How a Zeeman field on C3 polarizes the rest of 2-borylpyrrole

2-Borylpyrrole, C₄H₆BN, is the planar ring NH–C(BH₂)–CH–CH–CH, numbered 1 to 5 in that order, with B6 on C2. The ring atoms lie on a circle in the yz plane, with z pointing from its centre to N1 and numbers increasing from +z towards +y, and outside bonds are radial (120° angles within substituents). It has N1–C2 = 1.39, C2–C3 = 1.41, C3–C4 = 1.41, C4–C5 = 1.40, C5–N1 = 1.35, C2–B6 = 1.51, N–H = 1.01, B–H = 1.19 and C–H = 1.09 Å. Ĥ is the Coulomb Hamiltonian of 6 π electrons (36 more are frozen) in 6 orbitals: π₁² π₂² π₃² of Hartree–Fock (RHF) in cc-pVDZ, and the 3 virtual π combinations closest to the STO-3G space. Its rounded integrals define a finite-basis problem, not the continuum one. Energies are in Eh, with totals counted from E(RHF) = −234.097 Eh. The Fock levels are π₁ −0.572 (48% on N1), π₂ −0.355 (35% on C3), π₃ −0.306 (38% on C2), π₄ 0.173 (53% on B6), π₅ 0.328 (34% each on C4 and C5) and π₆ 0.403 (36% on C2). Percentages are uncertified weights of orbitals on atoms and, below, of vectors in excitations i → a of the RHF determinant (only the largest are listed).

ψ is the lowest of 175 ¹A′ states (in Cs), with energy E₀. Let O_b be the π spin S_z on atom b, in Löwdin-orthogonalized projections of the valence STO-3G functions. Adding −εO_a to Ĥ, where a is C3, changes ⟨O_b⟩ by εR_b to first order. Bound R_b, first when b is N1. Bounds are rounded outwards. Widths are taken from the printed bounds; other table entries, intermediate steps and diagnostics use unrounded values.

As an exception, the self-response's ratio to the uncoupled one comes from the printed numbers. Its range is rounded outwards.

R_b = 2⟨f|K⁻¹|g⟩, where K = Ĥ − E₀, and f and g are O_aψ and O_bψ, both triplets. An untimed diagonalization, then verified, supplies ψ and the gap in K ⪰ Δ for each symmetry in which f has a part:
symmetry | states | lowest state | Δ | f consists of | ‖f‖ | ‖g‖ | ⟨f, g⟩
³A′ | 189 | 74% π₃ → π₄ | 0.182 | 34% π₂ → π₆ and 25% π₂ → π₄ | 0.3961 | 0.3138 | −0.0137

For any x and y, with residuals r = f − Kx and s = g − Ky, J = ⟨f, y⟩ + ⟨x, s⟩ is off by ⟨r|K⁻¹|s⟩. As ‖2K⁻¹ − 1/Δ‖ ≤ 1/Δ, R_b lies in 2J + (⟨r, s⟩ ± ‖r‖‖s‖)/Δ (Barnsley–Robinson). With x = y = 0 this is (−0.01372 ± 0.3961×0.3138)/0.182 ≈ [−0.76, 0.61]. Taking x = f/ω, with f's mean excitation energy ω = 0.285, and y likewise, gives −0.1599 + (−0.004081 ± 0.1614×0.1041)/0.182 ≈ [−0.28, −0.08]. Later rows make J stationary in larger spaces: the span of O_cψ over all atoms c, or excitations of the determinant. Widths are relative to the uncertified R_b = −0.201.
x and y | dimension | ms | 2J | centre shift | ± | R_b | relative width | R_a
x = y = 0 | 0 | 0.7 | 0 | −0.075 | 0.683 | [−0.76, 0.61] | 682% | [0.00, 1.73]
x ∝ f, y ∝ g | 1 | 0.7 | −0.16 | −0.022 | 0.092 | [−0.28, −0.08] | 99.5% | [1.10, 1.39]
span of all O_cψ | 5 | 1 | −0.168 | −0.035 | 0.083 | [−0.29, −0.12] | 85% | [1.14, 1.41]
singles | 9 | 1 | −0.154 | −0.103 | 0.326 | [−0.59, 0.07] | 328% | [1.02, 2.04]
up to doubles | 54 | 1 | −0.175 | −0.068 | 0.25 | [−0.50, 0.01] | 254% | [1.09, 1.93]
up to triples | 135 | 1 | −0.2007 | −0.0029 | 0.0066 | [−0.211, −0.196] | 7.5% | [1.238, 1.256]
up to quadruples | 180 | 2 | −0.20113 | −0.0011 | 0.0016 | [−0.2039, −0.2006] | 1.6% | [1.2400, 1.2447]

The 5 vectors made from the correlated ψ give an interval 3.0 times narrower than the 54 excitations of the determinant.

For all atoms, beside the uncertified sum over uncoupled RHF orbitals:
b | bonds from C3 | ⟨f, g⟩ | uncoupled | x ∝ f, y ∝ g | span of all O_cψ | up to quadruples | first of all the trial spaces to fix the sign
C3 | 0 | 0.1569 | 0.378 | [1.10, 1.39] | [1.14, 1.41] | [1.2400, 1.2447] | x ∝ f, y ∝ g
C2 | 1 | −0.0757 | −0.159 | [−0.71, −0.46] | [−0.74, −0.51] | [−0.6031, −0.5993] | x ∝ f, y ∝ g
C4 | 1 | −0.0693 | −0.125 | [−0.62, −0.41] | [−0.63, −0.43] | [−0.5146, −0.5108] | x ∝ f, y ∝ g
N1 | 2 | −0.0137 | −0.048 | [−0.28, −0.08] | [−0.29, −0.12] | [−0.2039, −0.2006] | x ∝ f, y ∝ g
C5 | 2 | 0.0150 | 0.006 | [0.11, 0.41] | [0.18, 0.44] | [0.2868, 0.2911] | x ∝ f, y ∝ g
B6 | 2 | −0.0131 | −0.053 | [−0.26, −0.12] | [−0.264, −0.181] | [−0.2175, −0.2128] | x ∝ f, y ∝ g

Alternation of the sign with the number of bonds provably fails at N1 and B6. By the best bounds on R_a, the self-response is 3.28 to 3.30 times the uncoupled one.